Gap of a valence-bond solid of spins 2, 3/2 and 5/2

An infinite chain repeats the sites A, B, C, of spins 2, 3/2, 5/2. H = Σhᵢ has P(7/2) on AB, P(3) + 2P(4) on BC and P(5/2) + 2P(7/2) + 3P(9/2) on CA, where P(J) projects two neighbours on total spin J. Bound the bulk gap Δ.

All bounds are rounded outwards (lower ones down, upper ones up). The percentage width comes from the printed bounds, as does the percentage after “at least”, which is rounded down.

The ground state Ω has n = 1, 2, 3 spin-½ singlets on AB, BC, CA, which caps J at 5/2, 2, 3/2, and is unique by the AKLT argument. With x = Sᵢ·Sᵢ₊₁:
AB: J = 1/2, 3/2, 5/2, 7/2 has x = −9/2, −3, −1/2, 3, so h = (2x + 9)(x + 3)(2x + 1)/630
BC: J = 1, 2, 3, 4 has x = −21/4, −13/4, −1/4, 15/4, so h = −(4x + 21)(4x + 13)(44x − 325)/80640
CA: J = 1/2, 3/2, 5/2, 7/2, 9/2 has x = −7, −11/2, −3, 1/2, 5, so h = (x + 7)(2x + 11)(8x² − 70x + 285)/11340

Upper bounds. The single mode ΣuᵢSᵢᶻΩ is orthogonal to Ω. Sᵢᶻ raises a bond's total spin J by at most 1, so the bond costs K|uᵢ − uᵢ₊₁|², with K the product of the top J's probability, the mean squared matrix element and the first penalty. Correlations are ⟨SᵢᶻSⱼᶻ⟩ = (Sᵢ+1)(Sⱼ+1)/3 times −n/(n+2) for each bond between.
bond | J: probability | squared element | K | −n/(n+2)
AB | 1/2: 1/4, 3/2: 2/5, 5/2: 7/20 | 5/2 → 7/2: 8/21 | 2/15 | −1/3
BC | 1: 9/16, 2: 7/16 | 2 → 3: 32/45 | 14/45 | −1/2
CA | 1/2: 8/15, 3/2: 7/15 | 3/2 → 5/2: 6/5 | 14/25 | −3/5
For uᵢ = (−1)ⁱ a cell has energy 904/225 and squared norm 200/9, so Δ ≤ 113/625. Multiplying uᵢ by 2, 3, 1 on A, B, C changes these to 3004/225 and 689/9, so Δ ≤ 0.175. Optimizing a plane wave that alters Ω's matrix-product tensors on 1, 2, 3 sites (17, 72, 372 parameters, 0.6 s) gives Δ ≤ 0.175, 0.1457, 0.1439 at a phase per cell of π. On 2 sites, waves with Sᶻ = 0, 1, 2 give 0.1457, 0.1457, 0.403.

On three sites the penalized spins of the two bonds overlap by 6j symbols. The lowest sectors of h₁ + h₂ with several states in which both bonds can be penalized:
sites | total spin | bond spins | overlaps | least nonzero level
ABC | 1 | 7/2 × 3 | [[1/√105]] | 105E² − 210E + 104 = 0, E = 0.9024
ABC | 2 | 7/2 × 3,4 | [[3√42/70,√10/70]] | 2450E³ − 9800E² + 12051E − 4512 = 0, E = 0.7207
ABC | 3 | 7/2 × 3,4 | [[3√35/35,1/7]] | 245E³ − 980E² + 1152E − 354 = 0, E = 0.4793
ABC | 4 | 7/2 × 3,4 | [[√231/21,√5/7]] | 147E³ − 588E² + 628E − 110 = 0, E = 0.2168
BCA | 1 | 3 × 5/2 | [[√3/5]] | 25E² − 50E + 22 = 0, E = (5 − √3)/5
BCA | 2 | 3,4 × 5/2,7/2 | [[13√14/70,3√42/70], [3√30/70,√10/70]] | 12250E⁴ − 73500E³ + 149995E² − 113420E + 18816 = 0, E = 0.2265
BCA | 3 | 3,4 × 5/2,7/2,9/2 | [[11√42/140,13√105/210,√210/84], [3√30/28,5√3/42,√6/84]] | 0.9764
BCA | 4 | 3,4 × 5/2,7/2,9/2 | [[−√210/28,19√21/126,√330/36], [5√22/28,√55/14,1/√56]] | 5292E³ − 47628E² + 139606E − 132915 = 0, E = 2.193
CAB | 1 | 5/2 × 7/2 | [[1/√35]] | 35E² − 70E + 34 = 0, E = (35 − √35)/35
CAB | 2 | 5/2,7/2 × 7/2 | [[9√3/35], [4/35]] | 1225E³ − 4900E² + 5850E − 1932 = 0, E = 0.5455
CAB | 3 | 5/2,7/2,9/2 × 7/2 | [[9√30/70], [4√3/21], [√6/42]] | 735E⁴ − 5145E³ + 11963E² − 10010E + 1728 = 0, E = 0.2296
CAB | 4 | 5/2,7/2,9/2 × 7/2 | [[√110/14], [4√11/21], [√70/42]] | 441E³ − 3087E² + 6845E − 4694 = 0, E = 1.344
Over all sectors, listed or not, the nonzero levels are at least 0.2167 on ABC; 0.2264 on BCA; 0.2296 on CAB. As H² ≥ Σ(hᵢ + hᵢ₊₁)² − Σhᵢ², and h² is at most its largest weight times h, H² ≥ γH holds with γ, set by CA, equal to 0.2264 + 0.2296 − 3, which is not positive.

Lower bounds. Let εₘ be the least nonzero level of m consecutive terms with open ends. Terms more than 1 apart commute, so their products are ≥ 0, and ‖h‖ ≤ 3. Squaring the block and adding its translates, as Knabe did, then gives Δ ≥ (mεₘ − 3)/(m − 1), which no length below makes positive. More flexibly, a semidefinite program makes Σᵢⱼhᵢhⱼ/(m − |i − j|) − γΣhᵢ/m + Y⊗1 − 1⊗Y ≥ 0 on the block, where Y acts on the excited states of m − 1 terms, within each total spin. Over all translates Y cancels and only distant products are missing, so H² ≥ γH and Δ ≥ γ.
m | largest matrix | εₘ ≥ | its total spin and sites | unknowns in Y | γ | seconds
2 | 4 | 0.2167 | 4, ABC | 6 | fails (≈ −0.60) | 0.05
3 | 17 | 0.2016 | 2, ABCA | 87 | 0.0315 | 0.3
4 | 72 | 0.1708 | 7/2, ABCAB | 1456 | 0.1370 | 2
5 | 262 | 0.1745 | 1, ABCABC | – | not run | 0.5

What mattered at m = 4. Each version of that inequality is limited by a worst block state (uncertified), whose products at distance 0, 1, … add up to about the best γ, in units of its energy. With Y = 0 it has 14, 34, 36, 16% of its energy on successive terms, whereas Y forces equal shares, on average over where the block starts.
version | % of its energy in the leading parts of h | products by distance | γ
Y = 0 | CA(5/2): 34, BC(3): 33, AB(7/2): 30, CA(7/2): 2, the rest: 1 | 1.031, −1.241, 0.159, 0.001 | none
no products beyond distance 1 | AB(7/2): 32, BC(3): 32, CA(5/2): 32, CA(7/2): 2, the rest: 2 | 1.044, −1.183 | none
full | CA(5/2): 35, BC(3): 34, AB(7/2): 29, CA(7/2): 1, the rest: 1 | 1.025, −1.028, 0.137, 0.003 | 0.1370

So 0.1370 ≤ Δ ≤ 0.1439, a width of 4.8% of the upper bound. The bound from the best explicit u above is too high by at least 21%.